Exactly solvable pieces for the spin-1 Heisenberg model on the body-centred tetragonal lattice, J = (3/4, 1)

Spins 1 sit on the infinite body-centred tetragonal lattice (square layers, each over the squares' centres of the last). Its 3D cell has one site (A), and A(0,0,1) is A shifted by (0,0,1) cells. Each cell's six bonds form two symmetry classes:
class 1, J₁ = 3/4: A–A(0,0,1), A–A(1,−1,0) (in a layer, making sheets)
class 2, J₂ = 1: A–A(1,0,0), A–A(0,1,0), A–A(1,0,1), A–A(0,1,1) (between layers, making a connected net)
H = Σ J Sᵢ·Sⱼ counts each bond once, with ħ = 1. Bound the ground-state energy per site, e.

Decimal bounds are rounded outwards (lower ones down, upper ones up). Gaps and percentages come from the printed numbers.

Let cₖ be the mean of ⟨S·S⟩ over class k. The classes have 2 and 4 bonds per site, so e = (3/2)c₁ + 4c₂. An operator inequality on a small piece, averaged over its symmetry copies, constrains c₁ and c₂ in any state. Minimizing e under such constraints gives a lower bound. A piece's sites are numbered as listed, and a sum of spins shares its letter with its quantum number.

Single bonds allow −2 ≤ c₁, c₂ ≤ 1, so e ≥ −11, with the optimum c = (−2, −2).

Stars.
(a) On the eight-arm star {A, A(1,0,0), A(−1,0,0), A(0,1,0), A(0,−1,0), A(1,0,1), A(−1,0,−1), A(0,1,1), A(0,−1,−1)}, K = S₂+…+S₉ and T = S₁+K give S₁·K = (1/2)T(T+1) − (1/2)K(K+1) − 1, with minimum −9 at (K, T) = (8, 7) (next −8 at (7, 6), then −7 at (6, 5)). Its eight bonds of class 2 give 8c₂ ≥ −9, which the last optimum's −16 violates.
(b) On the twelve-arm star {A, A(1,0,0), A(−1,0,0), A(0,1,0), A(0,−1,0), A(0,0,1), A(0,0,−1), A(1,−1,0), A(−1,1,0), A(1,0,1), A(−1,0,−1), A(0,1,1), A(0,−1,−1)}, K = S₂+…+S₁₃ and T = S₁+K give S₁·K = (1/2)T(T+1) − (1/2)K(K+1) − 1, with minimum −13 at (K, T) = (12, 11) (next −12 at (11, 10), then −11 at (10, 9)). Its four class-1 and eight class-2 bonds give 4c₁ + 8c₂ ≥ −13, which the last optimum's −24 violates.
By (a) and (b), e = (1/8)(8c₂) + (3/8)(4c₁ + 8c₂) ≥ −9/8 − 39/8 = −6, now at c = (−1, −9/8).

Simplices.
(c) On the tetrahedron {A, A(1,0,0), A(0,1,0), A(0,0,−1)}, T = S₁+S₂+S₃+S₄ gives S₁·S₂ + S₁·S₃ + S₁·S₄ + S₂·S₃ + S₂·S₄ + S₃·S₄ = (1/2)T(T+1) − 4, with minimum −4 at T = 0 (next −3 at 1, then −1 at 2). Its bonds 1–4, 2–3 (class 1) and 1–2, 1–3, 2–4, 3–4 (class 2) give 2c₁ + 4c₂ ≥ −4, which the last optimum's −13/2 violates.
By (a) and (c), e = (1/8)(8c₂) + (3/4)(2c₁ + 4c₂) ≥ −9/8 − 3 = −33/8, now at c = (1/4, −9/8).

Complete multipartite pieces.
(d) On the complete bipartite graph of 2 + 4 sites {A, A(1,0,0), A(0,1,0), A(0,0,−1), A(1,−1,0), A(1,0,1)}, K = S₁+S₂, L = S₃+S₄+S₅+S₆ and T = K+L give K·L = (1/2)T(T+1) − (1/2)L(L+1) − (1/2)K(K+1), with minimum −10 at (K, L, T) = (2, 4, 2) (next −8 at (2, 3, 1)). Its bonds 1–4, 1–5, 2–3, 2–6 (class 1) and 1–3, 1–6, 2–4, 2–5 (class 2) give 4c₁ + 4c₂ ≥ −10, which the last optimum's −7/2 satisfies.
They gain nothing, as c = (1/4, −9/8) still satisfies all 5 inequalities kept for these pieces. The others aren't listed here.

Pieces with weighted inner bonds.
(e) On the 6-site piece {A, A(0,0,1), A(−1,0,0), A(0,−1,0), A(1,0,1), A(0,1,1)}, K = S₃+S₄, L = S₅+S₆, M = K+L and T = S₁+S₂+M give S₁·S₂ + S₁·M + S₂·M + S₅·S₆ + S₃·S₄ = (1/2)T(T+1) − (1/2)M(M+1) + (1/2)L(L+1) + (1/2)K(K+1) − 6, with minimum −7 at (K, L, M, T) = (1, 1, 2, 0), (1, 2, 3, 1) and (2, 2, 4, 2) (next −6), up to swapping like groups of sites. Its three class-1 and eight class-2 bonds give 3c₁ + 8c₂ ≥ −7, which the last optimum's −33/4 violates.
By (e), e = (1/2)(3c₁ + 8c₂) ≥ −7/2, now at c = (−1/3, −3/4).

Trial states give upper bounds.
Put A up, reversing with each step along the first or second axis. Then 0 of 2 and 4 of 4 bonds are antiparallel, so c = (1, −1) and e ≤ −5/2 = −2.5.
On each antiparallel bond, with i up and j down, now apply exp(−2iθ SˣᵢSʸⱼ), and write s = sin θ, u = cos θ. These gates commute, and a partner of spin S shortens a site's mean spin by u^(2S). Summing 2S over a site's partners gives m = 16. With g = uᵐ⁻¹, a gated bond's ⟨S·S⟩ is multiplied by gᵢgⱼ + s(gᵢ + gⱼ), and any other's by u^(2S) for each partner that its ends don't share:
  c₁ = u¹⁶
  c₂ = −u³⁰ − 2su¹⁵
At s = 0.08, c ≈ (0.94993, −1.06066) and e ≤ −2.8177.

Each row keeps the pieces above it, except in the last column. Gaps run from the exact fractions above to the −2.8177 of the gated state, relative to its magnitude.
pieces added | inequalities kept for these pieces (the strongest for each left side) | e ≥ | gap | e ≥ from these and single bonds
single bonds | 4 | −11.0000 | 290% | −11.0000
stars | 7 | −6.0000 | 113% | −6.0000
simplices | 1 | −4.1250 | 46% | −4.5000
complete multipartite pieces | 5 | −4.1250 | 46% | −6.8750
pieces with weighted inner bonds | 73 | −3.5000 | 24% | −3.5000
The last column also rests on:
  8c₂ ≥ −10, from equal weights on the complete bipartite graph of 2 + 4 sites {A, A(0,0,1), A(−1,0,0), A(0,−1,0), A(1,0,1), A(0,1,1)}
  for simplices, e = (1/2)(−c₁) + (2c₁ + 4c₂) ≥ −1/2 − 4 = −9/2
  for complete multipartite pieces, e = (3/8)(4c₁ + 4c₂) + (5/16)(8c₂) ≥ −15/4 − 25/8 = −55/8
Of the inequalities kept in all rows together, 80 aren't printed above, as no bound in the table needs them.

So −3.5000 ≤ e ≤ −2.8177. With e ≤ −2.8177, single bonds and the lettered inequalities force −1.125 ≤ c₂ ≤ 0.046.

Varying J₁ alone also uses:
  4c₁ ≥ −5, from equal weights on the four-arm star {A, A(0,0,1), A(0,0,−1), A(1,−1,0), A(−1,1,0)}
  4c₁ + 7c₂ ≥ −7, from weights 1 (1–2, 1–3, 1–4, 1–5, 1–6, 2–3, 2–4, 2–5, 2–6, 3–4, 5–6) on the 6-site piece {A, A(1,0,0), A(0,1,0), A(0,0,−1), A(1,−1,0), A(1,0,1)}
  20c₁ + 38c₂ ≥ −36, from weights 6 (1–2, 3–4, 5–6) and 5 (1–3, 1–4, 1–5, 1–6, 2–3, 2–4, 2–5, 2–6) on the 6-site piece {A, A(1,0,0), A(0,1,0), A(0,0,−1), A(1,−1,0), A(1,0,1)}
  18c₁ + 40c₂ ≥ −36, from weights 6 (1–2, 3–4, 5–6) and 5 (1–3, 1–4, 1–5, 1–6, 2–3, 2–4, 2–5, 2–6) on the 6-site piece {A, A(0,0,1), A(−1,0,0), A(0,−1,0), A(1,0,1), A(0,1,1)}
  4c₁ + 16c₂ ≥ −14, from weights 2 (1–2, 1–3, 1–4, 1–5, 1–6, 1–7, 1–8, 1–9) and 1 (2–3, 4–5, 6–7, 8–9) on the four-triangle windmill {A, A(1,0,0), A(1,0,1), A(−1,0,0), A(−1,0,−1), A(0,1,0), A(0,1,1), A(0,−1,0), A(0,−1,−1)}
The bound is then a broken line:
J₁ | optimal c | e ≥
0 to 1/2 | (1, −9/8) | −9/2 + 2J₁
1/2 to 3/4 | (0, −7/8) | −7/2
3/4 to 9/10 | (−1/3, −3/4) | −3 − (2/3)J₁
9/10 to 20/19 | (−18/29, −18/29) | −72/29 − (36/29)J₁
20/19 to 8/7 | (−7/6, −1/3) | −4/3 − (7/3)J₁
8/7 to 2 | (−5/4, −2/7) | −8/7 − (5/2)J₁